Intermediate Hamiltonians for a Coulomb centre inside an attractive shell

In the continuum in three dimensions, H = −½∇² + V(r) in atomic units, with V(r) = −1/r − e^(−(r − 6)²). Bound the lowest level E with ℓ = 0 and with ℓ = 1, by splitting off a solvable Coulomb Hamiltonian H₀ and projecting the rest on N functions. Errors, in brackets, are relative to the binding energy.

Bounds are rounded outwards (lower ones down, upper ones up), and the Sturmians' κ and Z in the safe direction. Errors come from the printed numbers.

Write H = H₀ + W with W > 0. By Cauchy–Schwarz, W ≥ Σ|i⟩(B⁻¹)ᵢⱼ⟨j| for any N functions, where Bᵢⱼ = ⟨i|1/W|j⟩. Bazley takes H₀'s lowest eigenstates, so the levels are bounded below by those of an N×N matrix, but capped at the first level of H₀ that is left out. Ritz's upper bound uses ⟨i|W|j⟩ in place of B⁻¹. Integrals and eigenvalues are enclosed in interval arithmetic, and errors are measured from the middle of a validated node count's interval. The tables give that matrix's lowest eigenvalue, the cap, and the resulting bounds.

For ℓ = 0, −0.6510 < E < −0.6509, and the next level is between −0.4949 and −0.4948. The base potential −7.5/r leaves W = 6.5/r − e^(−(r − 6)²). H₀'s levels begin −225/8, −225/32 and −25/8, and its first two reduced radial functions are r e^(−15r/2) and (1 − 15r/4)r e^(−15r/4). In the first, ⟨1/W⟩ ≈ 0.0307692, whose inverse 32.5000 replaces ⟨W⟩ ≈ 48.7500. For N = 2, with normalized functions, B ≈ [[0.03076923, −0.01146055], [−0.01146055, 0.1230769]] and B⁻¹ ≈ [[33.6677, 3.13503], [3.13503, 8.41693]].
N | matrix's lowest | cap | lower | Ritz | lower, next level
1 | 4.375 | −225/32 | −7.04 (981%) | 20.7 (3280%) | −7.04 (1320%)
2 | −0.2973 | −25/8 | −3.13 (381%) | 0.079 (112%) | −3.13 (533%)
3 | −0.5447 | −225/128 | −1.76 (170%) | −0.443 (32%) | −1.76 (256%)
4 | −0.5588 | −9/8 | −1.125 (73%) | −0.475 (27%) | −1.125 (127%)
6 | −0.8382 | −225/392 | −0.839 (29%) | −0.540 (17%) | −0.574 (16%)
The cap sets the lower bound on E at N = 1, 2, 3 and 4.

The deeper base −8.4/r, tuned for N = 6, has the levels −35.28, −8.82 and −3.92. In its lowest state, ⟨1/W⟩ ≈ 0.0241313, whose inverse 41.4400 replaces ⟨W⟩ ≈ 62.1600. For N = 2, with normalized functions, B ≈ [[0.0241313, −0.00898812], [−0.00898812, 0.0965251]] and B⁻¹ ≈ [[42.9289, 3.99740], [3.99740, 10.7322]].
N | matrix's lowest | cap | lower | Ritz | lower, next level
1 | 6.160 | −8.82 | −8.82 (1250%) | 26.9 (4230%) | −8.82 (1680%)
2 | −0.1395 | −3.92 | −3.92 (502%) | 0.332 (151%) | −3.92 (692%)
3 | −0.5261 | −2.205 | −2.21 (240%) | −0.419 (36%) | −2.21 (347%)
4 | −0.5485 | −1.4112 | −1.412 (117%) | −0.475 (27%) | −1.412 (185%)
6 | −0.7347 | −0.72 | −0.735 (13%) | −0.571 (12%) | −0.720 (45%)
The cap sets the lower bound on E at N = 1, 2, 3 and 4.

Bound Coulomb states are not complete, but the Sturmians Sₙ, which are r e^(−κr) times Laguerre polynomials orthonormal in the weight 1/r, are. With a base −Z/r, they make H₀ + ½κ² diagonal, with entries κ(n + 1) − Z for n = 0, 1, …. Projecting W on Sₙ/r then proves E ≥ −½κ² if that diagonal plus B⁻¹ is positive, and no omitted entry is negative. Any Z ≥ 7.1 keeps W positive, and Z is taken about as large as the omitted entries allow. The Ritz column uses its own κ, at which −½κ² is its result. For N = 1, κ = 3.75 and Z = 7.5 give the entries −3.75 and 0, and B⁻¹ ≈ 6.49999999998 lifts the first to 2.7. For N = 2, κ = 2.5 and Z = 7.5 give the entries −5, −2.5 and 0. Then B ≈ [[0.1538462, −8.622222×10⁻⁹], [−8.622222×10⁻⁹, 0.1538463]], and the sum [[1.50000, 3.64288×10⁻⁷], [3.64288×10⁻⁷, 3.99999]] has determinant 6.0.
N | κ | Z | lower | Sturmian Ritz | time
1 | 3.75 | 7.5 | −7.04 (981%) | −0.500 (23%) | 50 ms
2 | 2.5 | 7.5 | −3.13 (381%) | −0.500 (23%) | 0.2 s
3 | 1.88 | 7.5 | −1.77 (172%) | −0.500 (23%) | 0.3 s
4 | 1.5 | 7.5 | −1.125 (73%) | −0.520 (20%) | 0.5 s
6 | 1.212 | 8.47 | −0.735 (13%) | −0.566 (13%) | 0.8 s
From below, these Sturmians don't beat the best result with six bound states.

For ℓ = 1, −0.6186 < E < −0.6185, and the next level is between −0.08617 and −0.08616. With the base −7.5/r, H₀'s levels begin −225/32, −25/8 and −225/128, and its first two reduced radial functions are r²e^(−15r/4) and (1 − 5r/4)r²e^(−5r/2). In the first, ⟨1/W⟩ ≈ 0.1025641, whose inverse 9.75000 replaces ⟨W⟩ ≈ 12.1875. For N = 2, with normalized functions, B ≈ [[0.102564, −0.0362970], [−0.0362970, 0.256472]] and B⁻¹ ≈ [[10.2641, 1.45262], [1.45262, 4.10464]].
N | matrix's lowest | cap | lower | Ritz | lower, next level
1 | 2.719 | −25/8 | −3.13 (406%) | 5.16 (934%) | −3.13 (3530%)
2 | 0.2679 | −225/128 | −1.76 (185%) | 0.41 (166%) | −1.76 (1940%)
3 | −0.1823 | −9/8 | −1.125 (82%) | −0.048 (92%) | −1.13 (1210%)
4 | −0.80803 | −25/32 | −0.809 (31%) | −0.382 (38%) | −0.782 (808%)
6 | −0.7863 | −225/512 | −0.787 (27%) | −0.547 (12%) | −0.440 (411%)
The cap sets the lower bound on E at N = 1, 2 and 3.

The deeper base −9.1/r, tuned for N = 6, has the levels −10.35125, −8281/1800 and −2.5878125. In its lowest state, ⟨1/W⟩ ≈ 0.0678334, whose inverse 14.7420 replaces ⟨W⟩ ≈ 18.4275. For N = 2, with normalized functions, B ≈ [[0.0678334, −0.0240059], [−0.0240059, 0.169585]] and B⁻¹ ≈ [[15.5195, 2.19689], [2.19689, 6.20773]].
N | matrix's lowest | cap | lower | Ritz | lower, next level
1 | 4.391 | −8281/1800 | −4.61 (645%) | 8.08 (1410%) | −4.61 (5250%)
2 | 0.560 | −2.5878125 | −2.59 (319%) | 0.78 (226%) | −2.59 (2910%)
3 | 0.0090 | −1.6562 | −1.66 (168%) | 0.057 (109%) | −1.66 (1830%)
4 | −0.4063 | −8281/7200 | −1.151 (86%) | −0.172 (72%) | −1.16 (1250%)
6 | −0.6860 | −0.646953 | −0.686 (11%) | −0.547 (12%) | −0.647 (651%)
The cap sets the lower bound on E at N = 1, 2, 3 and 4.

With Sturmians, the entries are κ(n + 2) − Z. For N = 1, κ = 2.5 and Z = 7.5 give the entries −2.5 and 0, and B⁻¹ ≈ 6.50000 lifts the first to 4.0. For N = 2, κ = 1.88 and Z = 7.5 give the entries −3.74, −1.86 and 0.02. Then B ≈ [[0.1538505, −0.00003260696], [−0.00003260696, 0.1540983]], and the sum [[2.75982, 0.00137535], [0.00137535, 4.62936]] has determinant 13.
N | κ | Z | lower | Sturmian Ritz | time
1 | 2.5 | 7.5 | −3.13 (406%) | −0.238 (62%) | 70 ms
2 | 1.88 | 7.5 | −1.77 (186%) | −0.344 (44%) | 0.2 s
3 | 1.5 | 7.5 | −1.125 (82%) | −0.460 (26%) | 0.5 s
4 | 1.26 | 7.53 | −0.794 (28%) | −0.480 (22%) | 0.6 s
6 | 1.163 | 9.3 | −0.677 (9.4%) | −0.550 (11%) | 0.9 s
From below, six Sturmians beat the best result with six bound states.